Bounds from the relative motion of a pair: 15 bosons in a 3D trap at coupling 0.4

In the 3D continuum and in oscillator units, 15 bosons have H = Σ (pᵢ² + rᵢ²)/2 + Σ 0.4/rᵢⱼ, with 105 pairs. Bound the lowest energy E.

Final and intermediate bounds are rounded outwards (lower ones down, upper ones up), with their coefficients rounded in the safe direction. Gaps come from the printed bounds.

1. Hall and Post's identity. Σ pᵢ² = ((Σ pᵢ)² + Σ (pᵢ − pⱼ)²)/15, and the same holds for positions. So H is the centre of mass, at 3/2, plus 2/15 of a sum over pairs of h = −∇² + r²/4 + 3/r.

2. The pair. If φu > 0 and Q = r(h − ε)(φu)/φ ≥ 0, then h ≥ ε at that angular momentum, by Barta's inequality. The polynomial u is the series solution of Q = 0, cut off and rounded down.
ε = 3.29, φ = exp(−0.205r²): Q = −ru″ − (2 − 0.82r²)u′ + (3 − 2.06r + 0.0819r³)u.
Then u = 1 + 1.5r gives Q ≥ 2.44r − 1.86r² + 0.0819r³ + 0.122r⁴ ≥ r(r − 2.042)²(0.58014 + 0.122r), term by term.
Hence E ≥ 3/2 + 14·3.29 = 47.56.

3. A tangent instead. 1/r is convex in r², so 1/r ≥ 3/(2d) − r²/(2d³) for any d > 0, which leaves a solvable oscillator. The sum of rᵢⱼ² is the particle number times the sum of squared distances from the centre of mass, so only the relative modes soften, to a frequency Ω. Here Ω² = 1 − 6/d³ and the constant is 63/d. Filling shells, the relative modes give at least 21Ω. At and near the optimized d:
d = 1.9: Ω = √(1 − 6/1.9³) ≥ 0.3538 and E ≥ 3/2 + 21·0.3538 + 63/1.9 ≥ 42.08
d = 2.2: Ω = √(1 − 6/2.2³) ≥ 0.6606 and E ≥ 3/2 + 21·0.6606 + 63/2.2 ≥ 44.00
d = 2.7: Ω = √(1 − 6/2.7³) ≥ 0.8337 and E ≥ 3/2 + 21·0.8337 + 63/2.7 ≥ 42.34

4. A trial state. With all 15 in exp(−r²/2), the relative motion has the oscillator energy 21, half of it kinetic, and Σ⟨1/rᵢⱼ⟩ = 105·√(2/π) ≤ 83.778.

5. The upper bound. Stretching only the relative coordinates by t gives ⟨H⟩ ≤ 3/2 + 21/(2t²) + 21t²/2 + 33.512/t. At t = 1.33, E ≤ 51.21.

Result: 47.56 ≤ E ≤ 51.21. Relative to the trial energy's rise above the free level, 51.21 − 45/2 = 28.71, the gaps are 12.7% (last polynomial) and 25.1% (tangent). The pair's numerical solution, which guided each ε, would raise 47.56 to 49.30 (uncertified).

Second case. 15 bosons have H = Σ (pᵢ² + rᵢ²)/2 + Σ 0.7/rᵢⱼ, with 105 pairs.

1. Hall and Post's identity. Σ pᵢ² = ((Σ pᵢ)² + Σ (pᵢ − pⱼ)²)/15, and the same holds for positions. So H is the centre of mass, at 3/2, plus 2/15 of a sum over pairs of h = −∇² + r²/4 + 21/(4r).

2. The pair.
ε = 4.23, φ = exp(−0.165r²): Q = −ru″ − (2 − 0.66r²)u′ + (5.25 − 3.24r + 0.1411r³)u.
Then u = 1 + 2.6r gives Q ≥ 0.05 + 10.4r − 6.71r² + 0.141r³ + 0.366r⁴ ≥ r(r − 2.35)²(1.861 + 0.366r), term by term.
ε = 4.45, φ = exp(−0.225r²): Q = −ru″ − (2 − 0.9r²)u′ + (5.25 − 3.1r + 0.0475r³)u.
Then u = 1 + 2.625r + 1.780r² gives Q ≥ 0.00125r + 3.57r² − 2.2665r³ + 0.12468r⁴ + 0.08455r⁵ ≥ r²(r − 2.538)²(0.55385 + 0.08455r), term by term.
The first polynomial gives E ≥ 3/2 + 14·4.23 = 60.72, and the last E ≥ 3/2 + 14·4.45 = 63.8.

3. A tangent instead. Here Ω² = 1 − 10.5/d³ and the constant is 110.25/d. Filling shells, the relative modes give at least 21Ω. At and near the optimized d:
d = 2.2: Ω = √(1 − 10.5/2.2³) ≥ 0.1178 and E ≥ 3/2 + 21·0.1178 + 110.25/2.2 ≥ 54.08
d = 2.4: Ω = √(1 − 10.5/2.4³) ≥ 0.4903 and E ≥ 3/2 + 21·0.4903 + 110.25/2.4 ≥ 57.73
d = 3: Ω = √(1 − 10.5/3³) ≥ 0.7817 and E ≥ 3/2 + 21·0.7817 + 110.25/3 ≥ 54.66

4. A trial state. As in the last case.

5. The upper bound. Stretching only the relative coordinates by t gives ⟨H⟩ ≤ 3/2 + 21/(2t²) + 21t²/2 + 58.645/t. At t = 1.5, E ≤ 68.89.

Result: 63.8 ≤ E ≤ 68.89. Relative to the trial energy's rise above the free level, 68.89 − 45/2 = 46.39, the gaps are 17.6% (first polynomial), 11.0% (last polynomial) and 24.1% (tangent). The pair's numerical solution would raise 63.8 to 64.62 (uncertified).

Third case. 15 bosons have H = Σ (pᵢ² + rᵢ²)/2 + Σ 0.9/rᵢⱼ, with 105 pairs.

1. Hall and Post's identity. Σ pᵢ² = ((Σ pᵢ)² + Σ (pᵢ − pⱼ)²)/15, and the same holds for positions. So H is the centre of mass, at 3/2, plus 2/15 of a sum over pairs of h = −∇² + r²/4 + 27/(4r).

2. The pair.
ε = 4.8, φ = exp(−0.145r²): Q = −ru″ − (2 − 0.58r²)u′ + (6.75 − 3.93r + 0.1659r³)u.
Then u = 1 + 3.3r gives Q ≥ 0.15 + 18.3r − 11.1r² + 0.165r³ + 0.547r⁴ ≥ r(r − 2.503)²(2.9032 + 0.547r), term by term.
ε = 5.04, φ = exp(−0.205r²): Q = −ru″ − (2 − 0.82r²)u′ + (6.75 − 3.81r + 0.0819r³)u.
Then u = 1 + 3.37r + 3.15r² gives Q ≥ 0.01 + 0.0375r + 11.18r² − 6.754r³ + 0.2760r⁴ + 0.2579r⁵ ≥ r²(r − 2.62)²(1.627 + 0.2579r), term by term.
ε = 5.137, φ = exp(−0.24r²): Q = −ru″ − (2 − 0.96r²)u′ + (6.75 − 3.697r + 0.0196r³)u.
Then u = 1 + 3.375r + 3.180r² + 1.018r³ gives Q ≥ 0.00425r + 0.011625r² + 1.2402r³ − 0.76556r⁴ + 0.062328r⁵ + 0.019952r⁶ ≥ r³(r − 2.7)²(0.170 + 0.019952r), term by term.
The first polynomial gives E ≥ 3/2 + 14·4.8 = 68.7, and the last E ≥ 3/2 + 14·5.137 ≥ 73.41.

3. A tangent instead. Here Ω² = 1 − 13.5/d³ and the constant is 141.75/d. Filling shells, the relative modes give at least 21Ω. At and near the optimized d:
d = 2.57: Ω = √(1 − 13.5/2.57³) ≥ 0.4524 and E ≥ 3/2 + 21·0.4524 + 141.75/2.57 ≥ 66.15
d = 3.2: Ω = √(1 − 13.5/3.2³) ≥ 0.7668 and E ≥ 3/2 + 21·0.7668 + 141.75/3.2 ≥ 61.89

4. A trial state. As in the last case.

5. The upper bound. Stretching only the relative coordinates by t gives ⟨H⟩ ≤ 3/2 + 21/(2t²) + 21t²/2 + 75.401/t. At t = 1.6, E ≤ 79.61.

Result: 73.41 ≤ E ≤ 79.61. Relative to the trial energy's rise above the free level, 79.61 − 45/2 = 57.11, the gaps are 19.1% (first polynomial), 10.9% (last polynomial) and 23.6% (tangent). The pair's numerical solution would raise 73.41 to 73.69 (uncertified).